Frustrating spins 1 on a 7-site fragment of the triangular lattice

All 7 sites have spin s = 1. H = Σ J Sᵢ·Sⱼ over 9 bonds:
J = 2 on 2–4, 2–5
J = 1 on 1–4, 3–5, 4–6, 5–7
J = x on 1–2, 2–3, 4–5
As x rises from 0, bound the first point x* at which the ground state's total spin changes.

Bounds are rounded outwards (lower ones down, upper ones up), and the intercepts and slopes of the states' lines are rounded up. Percentages come from the printed bounds.

Write H = A + xB. For x ≤ 0, Lieb–Mattis applies to the sublattices {1,2,3,6,7} and {4,5}, of spins 5×1 = 5 and 2×1 = 2, so S = 3. Let E be the lowest energy with S = 3, and F that of the other 7 sectors. Certified diagonalization (<0.1 s) gives, at x = 0:
S | multiplets | energy ≥ | slope ⟨B⟩ ≤
0 | 36 | −9.068 | 0.730
1 | 91 | −9.497 | 1.322
2 | 105 | −10.004 | 1.957
3 | 84 | −10.507 | 2.600
4 | 49 | −7.643 | 2.416
5 | 21 | −4.072 | 1.974
6 | 6 | 0.999 | 2.301
The one sector left out has energy ≥ 7.999.

Split B into solvable pieces, with S(…) summing spins:
  S₂·S(1,3) ≥ −1×(2 + 1) = −3
  S₄·S₅ ≥ −1×(1 + 1) = −2
So B ≥ −3 − 2 = −5. By Weyl, F ≥ −10.004 − 5x while E's state at x = 0 gives E ≤ −10.506 + 2.6x, so x* ≥ 0.502/7.6 ≥ 0.0660.

E and F are concave, so they lie above their chords and below their states' lines ⟨A⟩ + x⟨B⟩. The spin holds while one of E's lines is under F's chords, and has changed once one of F's lines is under E's chords. A coarse scan first finds the spin changed at x = 1, so start there.
x = 1: E ≥ −8.349 with line −9.451 + 1.103x, and F ≥ −9.444 (S = 0) with line −7.59 − 1.852x.
  −10.506 + 2.6x minus F's chord is −0.502 at 0 and 1.538 at 1, so x* ≥ 1×0.502/2.04 ≥ 0.24.
  −7.59 − 1.852x minus E's chord is 2.917 at 0 and −1.093 at 1, so x* ≤ 1×2.917/4.01 ≤ 0.73.
x = 0.5: E ≥ −9.276 with line −10.414 + 2.277x, and F ≥ −9.184 (S = 2) with line −9.851 + 1.337x.
  [0, 0.5] is safe: at worst, at 0.5, −9.275 < −9.184.
  −10.414 + 2.277x minus F's chord is −0.0915 at 0.5 and 1.307 at 1, so x* ≥ 0.5 + 0.5×0.0915/1.3985 ≥ 0.53.
  −9.851 + 1.337x minus E's chord is 0.0935 at 0.5 and −0.165 at 1, so x* ≤ 0.5 + 0.5×0.0935/0.2585 ≤ 0.69.
x = 0.75: E ≥ −8.746 with line −10.191 + 1.928x, and F ≥ −9.086 (S = 0) with line −8.328 − 1.009x.
  −10.414 + 2.277x minus F's chord is −0.0915 at 0.5 and 0.37975 at 0.75, so x* ≥ 0.5 + 0.25×0.0915/0.47125 ≥ 0.548.
  −9.851 + 1.337x minus E's chord is 0.0935 at 0.5 and −0.10225 at 0.75, so x* ≤ 0.5 + 0.25×0.0935/0.19575 ≤ 0.620.
x = 0.6: E ≥ −9.054 with line −10.351 + 2.164x, and F ≥ −9.057 (S = 2) with line −9.77 + 1.189x.
  −10.351 + 2.164x minus F's chord is −0.085 at 0.5 and 0.0044 at 0.6, so x* ≥ 0.5 + 0.1×0.085/0.0894 ≥ 0.5950.
  −9.77 + 1.189x minus E's chord is 0.1005 at 0.5 and −0.0026 at 0.6, so x* ≤ 0.5 + 0.1×0.1005/0.1031 ≤ 0.5975.
x = 0.596: E ≥ −9.0624 with line −10.3546 + 2.1684x, and F ≥ −9.0618 (S = 2) with line −9.7742 + 1.1955x.
  [0.5, 0.596] is safe: at worst, at 0.596, −9.0622 < −9.0618.
  −10.3546 + 2.1684x minus F's chord is −0.0004336 at 0.596 and 0.00344 at 0.6, so x* ≥ 0.596 + 0.004×0.0004336/0.0038736 ≥ 0.5964.
  −9.7742 + 1.1955x minus E's chord is 0.000718 at 0.596 and −0.0029 at 0.6, so x* ≤ 0.596 + 0.004×0.000718/0.003618 ≤ 0.5968.

So 0.5964 ≤ x* ≤ 0.5968. The width is 0.067% of the lower end, and Weyl's bound reached 11% of that end. To first order in x, S = 0 would cross at (−9.068 + 10.507)/(2.6 − 0.73) ≈ 0.770. Classical spins start to cant near 0.500. Further diagonalization finds a ground state with S = 2 at x = 0.598; S = 0 at x = 1 and 1.5; S = 1 at x = 2, 3, 5 and 10.